Stability against breakup of a negative biexciton with hole mass 1 and electron mass 1.5 in a plane

Five point charges move in a continuous plane, with H = Σ pᵢ²/2mᵢ + Σᵢ<ⱼ qᵢqⱼ/rᵢⱼ and ħ = 1. Particles 1 to 5 have charges −1, −1, −1, +1, +1 and masses 1.5, 1.5, 1.5, 1, 1. E is the bottom of the spectrum, at zero total momentum. No exclusion principle is imposed, as if identical particles were bosons or all had different internal states. Labels such as 14 name groups of particles. Is there a bound state, and by how much?

All bounds are rounded outwards (lower ones down, upper ones up). Percentages come from the printed numbers and, except the first trial function's, are rounded down.

By the HVZ theorem the continuum starts at the lowest breakup into two fragments. A trial energy proves binding only against lower bounds on those. A fragment with no attraction counts as 0, and a pair with attraction −g/r and ν = 1/mᵢ + 1/mⱼ has −2g²/ν. Triples are bounded below by a verified local energy (Barta) or by their pairs, and quadruples by a splitting into triples. Upper bounds come from Gaussians or from their own breakups. Rounded outwards:
14, 15, 24, 25, 34, 35: g = 1, ν = 5/3, energy −1.2
124, 125, 134, 135, 234, 235: [−1.36635, −1.35622], at least 13% below its pair 14
145, 245, 345: [−1.35096, −1.33978], at least 11% below its pair 14
1234, 1235: [−1.81427, −1.35622]
1245, 1345, 2345: [−3.08886, −2.63734]

The breakups, up to symmetry, are:
fragments | their charges | energy
1245 + 3 | 0, −1 | [−3.08886, −2.63734]
124 + 35 | −1, 0 | [−2.56635, −2.55622]
1234 + 5 | −2, +1 | [−1.81427, −1.35622]
145 + 23 | +1, −2 | [−1.35096, −1.33978]
123 + 45 | −3, +2 | 0
The lowest is 1245 + 3.

A first trial function is exp(−Σ aᵢⱼrᵢⱼ²), with a₁₄ = a₁₅ = a₂₄ = a₂₅ = a₃₄ = a₃₅ = 0.15 and the rest zero. Its kinetic energy is Σaν ≈ (6 × 0.15 × 5/3) ≈ 1.500. Each ⟨1/r⟩ is √(2π/Ω), where Ω is the pair's resistance in a network of conductances aᵢⱼ: Ω₁₂ = Ω₁₃ = Ω₂₃ = 6.667, Ω₁₄ = Ω₁₅ = Ω₂₄ = Ω₂₅ = Ω₃₄ = Ω₃₅ = 4.444, Ω₄₅ = 4.444. The potential energy is 3 × 0.9708 − 6 × 1.189 + 1.189 ≈ −3.033. The total, about −1.533, is 50% short of −3.08886.

Sums of such Gaussians, symmetrized and with every aᵢⱼ locally optimized as a random search adds terms, under a growing cap on their widths, give in ball arithmetic the upper bounds U. Margins are relative, and rounded down.
Gaussians | U | margin below −3.08886 | below −2.63734 (no proof) | seconds
1 | −2.414 | −21.9% | −8.47% | 0.04
4 | −2.858 | −7.48% | 8.36% | 0.2
12 | −2.957 | −4.27% | 12.1% | 0.9
35 | −2.98133 | −3.49% | 13.0% | 2.9
100 | −2.98483 | −3.37% | 13.1% | 11
300 | −2.98523 | −3.36% | 13.1% | 74

The best U is 0.35 below the fragments' own upper bound, but two upper bounds prove nothing. Binding stays unproved until 1245 + 3 can be shown to lie above −2.98523. A separate splitting of H into triples gives E ≥ −4.4462, so the binding energy is at most 1.81.

In the last trial state (⟨1/r⟩ is rounded so as to raise the energy, and ⟨r⟩ is uncertified):
pairs | qᵢqⱼ | ⟨1/r⟩ | ⟨r⟩ | ⟨r⟩ of the pair alone
12, 13, 23 | +1 | 0.89014 | 1.68 | –
14, 15, 24, 25, 34, 35 | −1 | 1.6202 | 1.29 | 0.833
45 | +1 | 1.0805 | 1.44 | –